Sums of squares for a spin-½ chain with XXZ, ZXX, XZX, XZ and ZX terms

Each site n ∈ ℤ has a spin ½, with Pauli matrices Xₙ, Yₙ, Zₙ, and

H = Σₙ [XₙXₙ₊₁Zₙ₊₂ + ZₙXₙ₊₁Xₙ₊₂ + 2 XₙZₙ₊₁Xₙ₊₂ − 0.5 (XₙZₙ₊₁ + ZₙXₙ₊₁)].

Bound the ground-state energy per site, e, by writing H as a constant plus squares.

Bounds are rounded outwards (lower ones down, upper ones up). Gaps come from the printed numbers.

Term by term, e ≥ −5. Anticommuting terms do better, with a term shared among its translates where that helps: (−0.25X₁Z₂ − 0.25X₂Z₃)² = 0.125, (0.5Z₁X₂X₃ + 0.5Z₂X₃X₄ − 0.5Z₃X₄)² = 0.75 and (X₁X₂Z₃ + 2X₃Z₄X₅)² = 5, so e ≥ −√0.125 − √0.75 − √5 ≥ −3.456.

A square A†A has a nonnegative mean, and a Pauli string's lies in [−1, 1]. Write ≃ for equality once summed over translates.
A = 9 + 2X₃ − Y₂Y₃ − 2Z₃X₄ + 5X₁Z₂X₃ + 4Z₃X₄X₅ has A†A = 131 + 36X₃ − 16X₅ + 20X₁Z₂ − 18Y₂Y₃ − 36Z₃X₄ − 10X₁X₂Z₃ + 90X₁Z₂X₃ + 72Z₃X₄X₅ ≃ 131 + 20X₁ + 20X₁Z₂ − 18Y₁Y₂ − 36Z₁X₂ − 10X₁X₂Z₃ + 90X₁Z₂X₃ + 72Z₁X₂X₃.
B = 12 − 3X₂Z₃ − 3X₃Z₄ + 5X₁X₂Z₃ + 4X₃X₄Z₅ + 6X₃Z₄X₅ has B†B = 239 − 30X₁ − 36X₅ − 72X₂Z₃ − 72X₃Z₄ + 48Y₄Y₅ + 120X₁X₂Z₃ + 96X₃X₄Z₅ + 144X₃Z₄X₅ ≃ 239 − 66X₁ − 144X₁Z₂ + 48Y₁Y₂ + 216X₁X₂Z₃ + 144X₁Z₂X₃.
The summand of H is then ≃ 0.0138 A†A + 0.00527 B†B − 3.06733 + 0.07182 X₁ − 0.01712 X₁Z₂ − 0.00456 Y₁Y₂ − 0.0032 Z₁X₂ − 0.00032 X₁X₂Z₃ − 0.00088 X₁Z₂X₃ + 0.0064 Z₁X₂X₃, so e ≥ −3.17163, after subtracting the sizes of the leftover strings.

Matrix-product states of bond dimension χ give e ≤ −2.778 (χ = 2), −2.840 (χ = 4) and −2.844 (χ = 8 to 32). From its unrounded means, the best has ⟨A†A⟩ = 10.9 and ⟨B†B⟩ = 24.17. With their weights these contribute 0.150 + 0.127 = 0.277 to its excess of about 0.328 over −3.17163, and the leftover strings the rest. The best product state found has −2.016, which puts the correlation energy at about 0.828. Gaps to −2.844 below are fractions of that.

A semidefinite program finds the best squares built from all strings, of limited length, in a window of sites, with leftover terms of H bounded by their size:

most factors | most sites spanned | window | strings | e ≥ | gap | time
1 | 1 | 4 | 13 | −5 | 260% | 0.02 s
1 | 1 | 12 | 37 | −5 | 260% | 0.03 s
2 | 2 | 4 | 40 | −3.107 | 32% | 0.03 s
2 | 2 | 10 | 112 | −3.019 | 21% | 0.4 s
2 | 3 | 6 | 100 | −2.946 | 12% | 0.2 s
3 | 3 | 4 | 112 | −2.961 | 14% | 0.2 s
3 | 3 | 6 | 208 | −2.943 | 12% | 2 s
2 | 3 | 10 | 184 | −2.896 | 6.3% | 3 s

So −2.896 ≤ e ≤ −2.844. The lower bound comes from the row (2, 3, 10), by a separate certificate that is not printed. The row (2, 3, 6) falls from −2.946 to −2.967 when the squares may not use Xₙ anywhere, −2.958 without Zₙ, −2.955 without ZₙXₙ₊₁, −2.955 without XₙZₙ₊₁, −2.952 without XₙXₙ₊₁, −2.950 without YₙXₙ₊₁, −2.950 without XₙYₙ₊₁ and −2.950 without YₙZₙ₊₁. Other strings, which it uses no more than these, were not tested.

uncertified mean | best row's optimum | trial state
XₙXₙ₊₁Zₙ₊₂ | −0.448 | −0.409
ZₙXₙ₊₁Xₙ₊₂ | −0.448 | −0.409
XₙZₙ₊₁Xₙ₊₂ | −0.775 | −0.760
XₙZₙ₊₁ | 0.451 | 0.507
ZₙXₙ₊₁ | 0.451 | 0.507
Xₙ | −0.485 | −0.562
YₙYₙ₊₁ | 0.424 | 0.392